Casimir bounds for spins 1 on an 11-site fragment of the simple cubic lattice

All 11 sites have spin s = 1. H = Σ J Sᵢ·Sⱼ over 14 bonds:
J = 1 on 1–6, 2–3, 2–5, 3–4, 3–6, 4–7, 5–6, 5–8, 6–7, 6–9, 6–11, 7–10, 8–9, 9–10
Bound E₀, the lowest of its 177,147 energies, by splitting H into solvable pieces.

Bounds, including those in the coupled state's steps, are rounded outwards (lower ones down, upper ones up). Gaps, the slack and its shares come from the printed numbers.

If H is a sum of pieces, E₀ is at least the sum of their lowest eigenvalues. S(A) sums the spins on the sites A, so S(A)² = Σ s(s+1) + 2Σ Sᵢ·Sⱼ. Two such spins of sizes a and b, coupled to c (written a ⊗ b → c), have S(A)·S(B) = [c(c+1) − a(a+1) − b(b+1)]/2. Images are under the 16 symmetries generated by (3 5)(4 8)(7 9), (2 4)(5 7)(8 10) and (1 11).

Minimizing each bond, E₀ ≥ −14×1×(1 + 1) = −28. That would need S₆·S(1,3,5,7,9,11) = −6×2 = −12, below its minimum −7.

A star is a site with some of its neighbours. A linear program shares the couplings among stars:
  S₃·S(2,4,6) ≥ −1×(3 + 1) = −4; likewise S₅·S(2,6,8), S₇·S(4,6,10) and S₉·S(6,8,10)
  S₆·S(1,11) ≥ −1×(2 + 1) = −3
So E₀ ≥ −4×4 − 3 = −19. Bicliques such as S(2,6)·S(3,5) gain nothing.

Any state's mean energy bounds E₀ from above. A collinear state with 2, 4, 6, 8, 10 down satisfies every bond and gives −14×1 = −14. In a coupled state Sᵢ acts as gᵢS(A) (projection theorem), with g = 1 at first. Joining A to B adds the energy K times the product S(A)·S(B), where K = Σ J gᵢgⱼ over the bonds between them:
  Align S(1,3,7,11) to 4: g = 1/4.
  Align S(6,8,10) to 3: g = 1/3.
  S(1,3,7,11) with S₄, 4 ⊗ 1 → 3: product (12 − 20 − 2)/2 = −5, K = 2×1×(1/4) = 0.5, energy −2.5; g scales by (20 − 5)/12 = 5/4 and −1/4.
  S(1,3,4,7,11) with S₅, 3 ⊗ 1 → 4: product (20 − 12 − 2)/2 = 3, K = 0, energy 0; g scales by (12 + 3)/20 = 3/4 and 1/4.
  S(1,3,4,5,7,11) with S₂, 4 ⊗ 1 → 3: product (12 − 20 − 2)/2 = −5, K = 1×(15/64) + 1×(1/4) = 31/64, energy −155/64; g scales by (20 − 5)/12 = 5/4 and −1/4.
  S(1…5,7,11) with S₉, 3 ⊗ 1 → 4: product (20 − 12 − 2)/2 = 3, K = 0, energy 0; g scales by (12 + 3)/20 = 3/4 and 1/4.
  S(1…5,7,9,11) with S(6,8,10), 4 ⊗ 3 → 1: product (2 − 20 − 12)/2 = −15, K = 5×1×(225/1024)×(1/3) + 2×1×(15/64)×(1/3) + 3×1×(1/4)×(1/3) = 791/1024, energy < −11.5869.
So E₀ ≤ −2.5 − 155/64 − 11.5869 < −16.508, with S = 1.

method | certified E₀ | relative gap to −17.527
14 bonds | ≥ −28.000 | 60%
+ 77 stars | ≥ −19.000 | 8.4%
+ 4 bicliques | ≥ −19.000 | 8.4%
+ mixtures of S(A)², S(B)², S(A)·S(B) on pairs, ≤ 6 connected sites, stars or bicliques (<0.1 s) | ≥ −19.000 | 8.4%
SDP, ⟨O†O⟩ ≥ 0 for O linear in the spins (12 moments, <0.1 s) | ≥ −28.001 | 60%
SDP, O quadratic (201 moments, 0.2 s) | ≥ −17.640 | 0.64%
collinear | ≤ −14.000 | 20%
coupled | ≤ −16.508 | 5.8%
matrix-product state (71 multiplets kept, S = 1, 0.7 s) | ≤ −17.527 | 0

Uncertified ⟨Sᵢ·Sⱼ⟩, averaged over images, in the matrix-product state (coupled state in brackets): −1.213 (−1.099) on 1–6, −1.358 (−1.212) on 2–3, −1.060 (−1.155) on 3–6. The last split's slack, −17.527 + 19 = 1.473, divides among its pieces by how far their means in that state (from unrounded correlations) exceed their minima:
piece | mean | minimum | share with images
S₃·S(2,4,6) | −3.775 | −4 | 61%
S₆·S(1,11) | −2.426 | −3 | 39%